LiB⁷⁺ at a bond length of 2, lowest δ state: finding a lower bound with a short, complete proof

An electron moves around two fixed nuclei on the z axis: A, of charge 5, at z = −1, and B, of charge 3, at z = 1. The boron nucleus is A, not B. The electron's distances are a from A and b from B. E is the lowest level with angular momentum 2 about the z axis. In atomic units, without the constant Coulomb energy between A and B,
  H = −∇²/2 + V, with V = −5/a − 3/b.
A large variational calculation gives a computed E, which guides the searches but is not used in the proofs. The task is to prove a lower bound without a basis set, and to find an upper bound.

Use the prolate spheroidal coordinates λ = (a + b)/2 and μ = (a − b)/2, and let p = λ² − μ², so that λ ≥ 1, −1 ≤ μ ≤ 1 and V = 2μ/p − 8λ/p. The lowest state is unique and has no nodes beyond those that its symmetry forces, so it is χ times a function of λ and μ, where χ = (x + iy)². As ∇²χ = 0, ∇²(χf) = χΔf, where Δf = ∇²f + 2∇χ·∇f/χ. Then
  |∇λ|² = (λ² − 1)/p, |∇μ|² = (1 − μ²)/p, ∇λ·∇μ = 0, Δλ = 6λ/p, Δμ = −6μ/p.

The local energy of φ = χ exp(−S) is
  W = Hφ/φ = V + ΔS/2 − |∇S|²/2.
For any state ψ of this form, integration by parts gives ⟨ψ|H − W|ψ⟩ = ∫|∇ψ − ψ∇φ/φ|²/2 ≥ 0, so E ≥ inf W (Barta's inequality). Here S must be finite inside the region. It may have cusps, but no kink across a surface, which would add a delta function to W. To be checked by hand, the proof must be short, so allow at most 25 terms in the numerator of W minus a constant, as one fraction in λ and μ. Limits are for ε → 0⁺. Proved bounds are rounded outwards, the window comes from the printed bounds, and its percentage is rounded up.

A beam search adds simple terms to S one at a time, within that limit, with constants sized from the variational calculation. At each step it keeps up to three forms of S, judged by their gap to the computed E and the length of the numerator, and in all it tries about 160. The steps below retrace the start of the winning form, and show in hindsight that all but the last fall short of the final bound. Each new term is compared with others that are picked afterwards, from those that do clearly worse, or from the best few of those that are too long for the search.

Start with S = αλ + βμ, for which
  W = −α²(λ² − 1)/(2p) − β²(1 − μ²)/(2p) + (3α − 8)λ/p + (2 − 3β)μ/p.
A search over simple configurations finds a few that bound inf W from above.
  At λ = 2, μ = −1 (on the axis, 1.0 from A), W is W₁ = −α²/2 + 2α + β − 6.
  At λ = 2, μ = 1 (on the axis, 1.0 from B), W is W₂ = −α²/2 + 2α − β − 14/3.
So inf W ≤ W₁/2 + W₂/2 = −α²/2 + 2α − 16/3 = −10/3 − (α − 2)²/2. Whatever the coefficients, that is at most −3.33.

Some candidates for a term γf, with all the coefficients optimized (computed):
  f | terms in the numerator | best γ | inf W
  μ⁴ | 10 | −0.35 | −2.81
  ln(2 + λ² − μ²) | 22 | 2.2 | −2.91
  μ²/(5 + λ) | 24 | −2.6 | −2.70
  ln(4 − μ) | 11 | 11 | −2.67
The winning form has f = ln(4 − μ), for which Δf = (6μ/(4 − μ) − (1 − μ²)/(4 − μ)²)/p, so that S = αλ + βμ + γ ln(4 − μ) and
  W = −α²(λ² − 1)/(2p) + (3α − 8)λ/p + (2 − 3β)μ/p + 3γμ/(p(4 − μ)) − γ(1 − μ²)/(2p(4 − μ)²) − (1 − μ²)(β − γ/(4 − μ))²/(2p).
A search over simple configurations finds a few that bound inf W from above.
  At λ = 2, μ = −0.5 (1.5 from A), W is W₁ = −2α²/5 − β²/10 + 2βγ/45 − 2γ²/405 + 8α/5 + 2β/5 − 38γ/405 − 68/15.
  At λ = 2, μ = 0.5 (1.5 from B), W is W₂ = −2α²/5 − β²/10 + 2βγ/35 − 2γ²/245 + 8α/5 − 2β/5 + 26γ/245 − 4.
  At λ = 2, μ = 0 (in the midplane), W is W₃ = −3α²/8 − β²/8 + βγ/16 − γ²/128 + 3α/2 − γ/128 − 4.
So inf W ≤ 2W₁/3 + W₂/6 + W₃/6 = −19α²/48 − 5β²/48 + 1499βγ/30240 − 90757γ²/15240960 + 19α/12 + β/5 − 703621γ/15240960 − 196/45, which is concave. Whatever the coefficients, that is at most −2.667.

Some candidates for a term δf, with all the coefficients optimized (computed):
  f | terms in the numerator | best δ | inf W
  ln(0.3 + μ²) | 23 | −0.0040 | −2.674
  ln(2 + λ − μ) | 25 | −0.56 | −2.666
  1/(1.5 − μ) | 23 | no gain (meaning under about 1% of what is left to gain)
  ln(λ) | 17 | −0.23 | −2.652
  μ²/λ | 28 | 0.067 | −2.673
  μ³ | 15 | −0.0063 | −2.674
Another candidate within the limit, ln(1 + λ), does better at this step. But the winning form has f = ln(λ), for which Δf = (1/λ² + 5)/p, so that S = αλ + βμ + γ ln(4 − μ) + δ ln(λ).
The winning form has one more term, 1/λ, which raises inf W to about −2.6466 (computed). But no short proof is found beyond this step, so stop here.
This step's optimum has α ≈ 2.23, β ≈ 3.57, γ ≈ 11.1 and δ ≈ −0.227, and gives inf W ≈ −2.6516. To leave room to round the coefficients, aim for E ≥ −2.652. No short proof of that is found, so settle for E ≥ −2.654.

Round the coefficients to fractions one at a time, optimizing the rest again. Repeat with larger denominators, and keep the shortest proof found. With S = 2.236λ + 3.568μ + 11.088 ln(4 − μ) − 0.228 ln(λ),
  p(V + 2.654) = 2.654λ² − 8λ + 2μ − 2.654μ²
  pΔS/2 = −0.114/λ² − 0.57 + 6.708λ − 10.704μ + 33.264μ/(4 − μ) − 5.544(1 − μ²)/(4 − μ)²
  p|∇S|²/2 = 0.5(2.236 − 0.228/λ)²(λ² − 1) + 0.5(1 − μ²)(3.568 − 11.088/(4 − μ))²
The variables separate, as p(W + 2.654) = F + G with
  F = −0.088008/λ² − 0.509808/λ + 1.903856 − 0.782192λ + 0.154152λ²
  G = −8.704μ − 2.654μ² + 33.264μ/(4 − μ) − 5.544(1 − μ²)/(4 − μ)² − 0.5(1 − μ²)(3.568 − 11.088/(4 − μ))²
Numerically, F is lowest near λ = 1.00, at 0.6780, and G near μ = 0.34, at −0.6703. As p > 0, it is enough to prove F ≥ 0.674 and G ≥ −0.674.
Clearing the denominators of F,
  N = 125000λ²(F − 0.674) = −11001 − 63726λ + 153732λ² − 97774λ³ + 19269λ⁴
Put λ = 1 + w, with w ≥ 0. Then
  N = 500 + 27492w − 23976w² − 20698w³ + 19269w⁴
Rounding each coefficient down gives N ≥ 100Q, where
  Q = 5 + 274w − 240w² − 207w³ + 192w⁴
    Its terms come closest to cancelling near w = 1.1, so try simple squares, including some that are small there, and choose among them by linear programming:
    = 5w(6 − 5w)²(9 + 2w)/6 + 150w²(1 − w)² + 5 + 4w + 11w³/2 + w⁴/3
Clearing the denominators of G,
  M = 62500(0.674 + G)(4 − μ)² = 10692 − 14968μ − 73399μ² + 72968μ³ + 231957μ⁴
Put μ = 1 − 2v, with 0 ≤ v ≤ 1. Then
  M = 227250 − 1969932v + 6148988v² − 8006368v³ + 3711312v⁴
    Its terms come closest to cancelling near v = 0.76, so try simple squares, including some that are small there, and choose among them by linear programming:
    = 25000(3 − 13v + 12v²)² + 500(1 − v)(2 − 9v + 9v²)² + (1 − v)²(240 + 545v + 48338v² + 29263v³) + 10 + 3v + 11237v⁵
In the final forms, every term is a product of squares and of factors that are nonnegative in the allowed ranges, so W ≥ −2.654 everywhere, and E ≥ −2.654.

For an upper bound, try ψ = χP exp(−S), with S = αλ and P a polynomial. With the parameters optimized (computed), a constant polynomial gives −2.56311. Add up to three more terms, one at a time, for as long as each closes at least 5% of the gap to the computed E and leaves the working short.
For the first of them, 10 candidates are tried. The best, and a few of those that do clearly worse, would give:
  μ: −2.62305
  λ: −2.56365
  λμ²: −2.57028
Keep μ.
The other nine are tried for the next term, and are listed in the same way:
  λμ²: −2.64042
  μ²: −2.64238
  λ³: −2.62329
  λ²μ²: −2.63486
Keep μ².
The other eight are tried for the next term, and are listed in the same way:
  λμ: −2.64238
  λ³: −2.64260
  μ³: −2.64399
  μ⁴: −2.64244
  λ²μ²: −2.64240
Keep μ³.

Take S = 17λ/8 and P = 14 − 11μ + 10μ² − 5μ³. By the variational principle E ≤ ⟨WP² + |∇P|²/2⟩/⟨P²⟩, where ⟨X⟩ is the mean of X with weight |χ|² exp(−2S). Here
  W = V + ΔS/2 − |∇S|²/2 = (289 − 208λ + 256μ − 289λ²)/(128p)
  P² = 196 − 308μ + 401μ² − 360μ³ + 210μ⁴ − 100μ⁵ + 25μ⁶
  |∇P|²/2 = (121 − 440μ + 609μ² − 160μ³ − 505μ⁴ + 600μ⁵ − 225μ⁶)/(2p)
The volume element times |χ|² is proportional to (1 − μ²)²(λ² − 1)²(λ² − μ²), with μ from −1 to 1 and λ from 1 to ∞. Every integrand is then a polynomial times exp(−kλ), and the integrals Aₙ of λⁿ exp(−kλ) obey Aₙ = A₀ + nAₙ₋₁/k.
With the exact means, ⟨P²⟩ ≈ 259.6982 and ⟨WP² + |∇P|²/2⟩ ≈ −686.6313, which proves E ≤ −2.64395.

Together, −2.654 ≤ E ≤ −2.64395, a window of 0.01005. The continuum for this symmetry starts at 0, so the state is bound, and the window is at most 0.39% of its binding energy.